Exactly solvable pieces for the SU(3) Heisenberg model on the stacked triakis triangular lattice, J = (1, 1, 1, 1)

SU(3) spins, each with three colours, sit on the infinite stacked triakis triangular lattice (identical layers directly above each other). Its 3D cell has three sites (A, B1, B2), and A(1,0,0) is A shifted by (1,0,0) cells. Each cell's twelve bonds form four symmetry classes:
class 1, J₁ = 1: A–A(1,0,0), A–A(0,1,0), A–A(1,−1,0) (in a layer, making sheets)
class 2, J₂ = 1: A–B1, A–B1(1,0,0), A–B1(0,1,0), A–B2, A–B2(−1,0,0), A–B2(0,−1,0) (in a layer, making sheets)
class 3, J₃ = 1: A–A(0,0,1) (between layers, making chains)
class 4, J₄ = 1: B1–B1(0,0,1), B2–B2(0,0,1) (between layers, making chains)
H = Σ J Pᵢⱼ counts each bond once, and Pᵢⱼ swaps two sites' colours. Bound the ground-state energy per site, e.

Decimal bounds are rounded outwards (lower ones down, upper ones up). Gaps and percentages come from the printed numbers.

Let pₖ be the mean of ⟨P⟩ over class k. The classes have 1, 2, 1/3 and 2/3 bonds per site, so e = p₁ + 2p₂ + (1/3)p₃ + (2/3)p₄. An operator inequality on a small piece, averaged over its symmetry copies, constrains p₁, p₂, p₃ and p₄ in any state. Minimizing e under such constraints gives a lower bound. A piece's sites are numbered as listed. The sum C of all swaps within a set equals Σ (column − row) over the boxes of its Young diagram, which has at most three rows, and subsets' diagrams combine by the Littlewood–Richardson rule. Diagrams are given by row lengths, in the order of the C terms.

Single bonds allow −1 ≤ p₁, p₂, p₃, p₄ ≤ 1, so e ≥ −4, with the optimum p = (−1, −1, −1, −1).

Stars.
(a) On the five-arm star {B1, A, A(−1,0,0), A(0,−1,0), B1(0,0,1), B1(0,0,−1)}, P₁₂+P₁₃+P₁₄+P₁₅+P₁₆ = C(1…6) − C(2…6) has minimum −2, at [3,2,1] [3,2] (C = 0, 2) and [4,1,1] [4,1] (C = 3, 5), and next −1, for example at [2³] [2,2,1] (C = −3, −2). Its bonds 1–2, 1–3, 1–4 (class 2) and 1–5, 1–6 (class 4) give 3p₂ + 2p₄ ≥ −2, which the last optimum's −5 violates.
(b) On the 14-arm star {A, B1, B2, A(1,0,0), A(−1,0,0), A(0,1,0), A(0,−1,0), A(0,0,1), A(0,0,−1), B1(1,0,0), B1(0,1,0), B2(−1,0,0), B2(0,−1,0), A(1,−1,0), A(−1,1,0)}, the sum of the 14 swaps = C(1…15) − C(2…15) has minimum −2, at [7,7,1] [7,7] (C = 33, 35), [8,6,1] [8,6] (C = 35, 37), [9,5,1] [9,5] (C = 39, 41) and others, and next −1. Its six class-1, six class-2 and two class-3 bonds give 6p₁ + 6p₂ + 2p₃ ≥ −2, which the last optimum's −14 violates.
By (a) and (b), e = (1/3)(3p₂ + 2p₄) + (1/6)(6p₁ + 6p₂ + 2p₃) ≥ −2/3 − 1/3 = −1, now at p = (−1/3, 0, 0, −1).

Simplices.
(c) On the tetrahedron {A, B1, A(−1,0,0), A(0,−1,0)}, P₁₂+P₁₃+P₁₄+P₂₃+P₂₄+P₃₄ = C(1…4) has minimum −2, at [2,1,1], and next 0, at [2,2]. Its bonds 1–3, 1–4, 3–4 (class 1) and 1–2, 2–3, 2–4 (class 2) give 3p₁ + 3p₂ ≥ −2, which the last optimum's −1 satisfies.
They gain nothing, as p = (−1/3, 0, 0, −1) still satisfies all 3 inequalities kept for these pieces. The others are 3p₁ ≥ −3, from equal weights on the triangle {A, A(1,0,0), A(0,1,0)}; and p₁ + 2p₂ ≥ −3, from equal weights on the triangle {A, B1, A(0,−1,0)}.

Complete multipartite pieces.
(d) On the square {A, A(1,0,0), B2, B1(1,0,0)} (opposite corners first), P₁₃+P₁₄+P₂₃+P₂₄ = C(1…4) − C(3,4) − C(1,2) has minimum −2, at [2,1,1] [2] [1,1] (C = −2, 1, −1) and [2,2] [2] [2] (C = 0, 1, 1), up to swapping like groups of sites, and next 0, for example at [2,1,1] [1,1] [1,1] (C = −2, −1, −1). Its four bonds of class 2 give 4p₂ ≥ −2, which the last optimum's 0 satisfies.
They gain nothing, as p = (−1/3, 0, 0, −1) still satisfies all 8 inequalities kept for these pieces. The others aren't listed here.

Pieces with weighted inner bonds gain nothing, as p = (0, −1/3, 0, −1/2) has the same energy and satisfies the earlier ones and all 41 inequalities kept for these pieces, which aren't listed here.

Trial states give upper bounds.
A group of n sites, antisymmetrized in n colours, has P = −1 inside. Between groups of n and m sites with s colours in common, ⟨P⟩ = s/(nm).
Colour {A, A(0,1,0), B1(0,1,0)} with 1,2,3, {B1, B1(0,0,1), B1(0,0,−1)} with 1,2,3, {B2, B2(0,0,−1), B2(0,0,−2)} with 1,2,3 and {A(0,0,1), B2(−1,0,1), A(−1,1,1)} with 1,2,3, and repeat by (1,0,0), (0,1,2) and (0,1,−2). Then p₁ = (2 × (−1) + 10 × 1/3)/12 = 1/9, p₂ = (4 × (−1) + 20 × 1/3)/24 = 1/9, p₃ = 1/3 and p₄ = (4 × (−1) + 4 × 1/3)/8 = −1/3, so e ≤ 2/9 < 0.2223.
Random colours have e = 4/3, and the trial state gains 10/9 on that.

Each row keeps the pieces above it, except in the last column. Gaps run from the exact fractions above to the 2/9 of the trial state, relative to that gain.
pieces added | inequalities kept for these pieces (the strongest for each left side) | e ≥ | gap | e ≥ from these and single bonds
single bonds | 8 | −4.0000 | 380% | −4.0000
stars | 22 | −1.0000 | 110% | −1.0000
simplices | 3 | −1.0000 | 110% | −2.6667
complete multipartite pieces | 8 | −1.0000 | 110% | −1.8667
pieces with weighted inner bonds | 41 | −1.0000 | 110% | −1.5556
The last column also rests on:
  2p₂ + p₃ + p₄ ≥ −2, from equal weights on the square {A, B1(0,0,1), B1, A(0,0,1)} (opposite corners first)
  5p₁ + 4p₂ ≥ −3, from equal weights on the complete multipartite graph of 1 + 1 + 4 sites {A, A(1,0,0), B2, A(0,1,0), B1(1,0,0), A(1,−1,0)}
  6p₁ + 9p₂ ≥ −5, from weights 2 (1–2, 1–3, 1–4, 1–5, 2–3, 2–4, 2–5) and 1 (4–5) on the 5-site piece {A, A(1,0,0), B1(1,0,0), B2, A(0,1,0)}
  3p₁ + 9p₂ + 6p₄ ≥ −6, from weights 3 (1–2, 1–3, 1–4, 1–5, 1–6) and 1 (4–5, 4–6, 5–6) on the 6-site piece {B1, B1(0,0,1), B1(0,0,−1), A, A(−1,0,0), A(0,−1,0)}
  for simplices, e = p₂ + (1/3)p₃ + (2/3)p₄ + (1/3)(3p₁ + 3p₂) ≥ −1 − 1/3 − 2/3 − 2/3 = −8/3
  for complete multipartite pieces, e = (1/3)p₄ + (2/15)(4p₂) + (1/3)(2p₂ + p₃ + p₄) + (1/5)(5p₁ + 4p₂) ≥ −1/3 − 4/15 − 2/3 − 3/5 = −28/15
  for pieces with weighted inner bonds, e = (1/3)p₃ + (1/9)(6p₁ + 9p₂) + (1/9)(3p₁ + 9p₂ + 6p₄) ≥ −1/3 − 5/9 − 2/3 = −14/9
Of the inequalities kept in all rows together, 64 aren't printed above, as no bound in the table needs them.

So −1.0000 ≤ e ≤ 0.2223. The trial state leaves slack 5/3 in (a) and 4 in (b). Multiplied by 1/3 and 1/6, that is 45% and 55% of the gap of 11/9. With e ≤ 2/9, single bonds and the lettered inequalities force p₂ ≥ −0.500.

With unweighted pieces alone, the bound depends on the number of colours as follows:
colours | inequalities that decide | e ≥
2 | 3p₂ + 2p₄ ≥ −1 (five-arm star); 6p₁ + 6p₂ + 2p₃ ≥ −1 (14-arm star) | −1/2
3 | 3p₂ + 2p₄ ≥ −2 (five-arm star); 6p₁ + 6p₂ + 2p₃ ≥ −2 (14-arm star) | −1
4 | 3p₂ + 2p₄ ≥ −3 (five-arm star); 6p₁ + 6p₂ + 2p₃ ≥ −3 (14-arm star) | −3/2
5 | p₄ ≥ −1 (bond); 6p₂ + 2p₃ ≥ −4 (eight-arm star); 6p₁ + 6p₂ ≥ −4 (twelve-arm star) | −2
6 | p₄ ≥ −1 (bond); 6p₂ + 2p₃ ≥ −5 (eight-arm star); 6p₁ + 6p₂ ≥ −5 (twelve-arm star) | −7/3
8 | p₂ ≥ −1 (bond); p₄ ≥ −1 (bond); 6p₁ + 6p₂ + 2p₃ ≥ −7 (14-arm star) | −17/6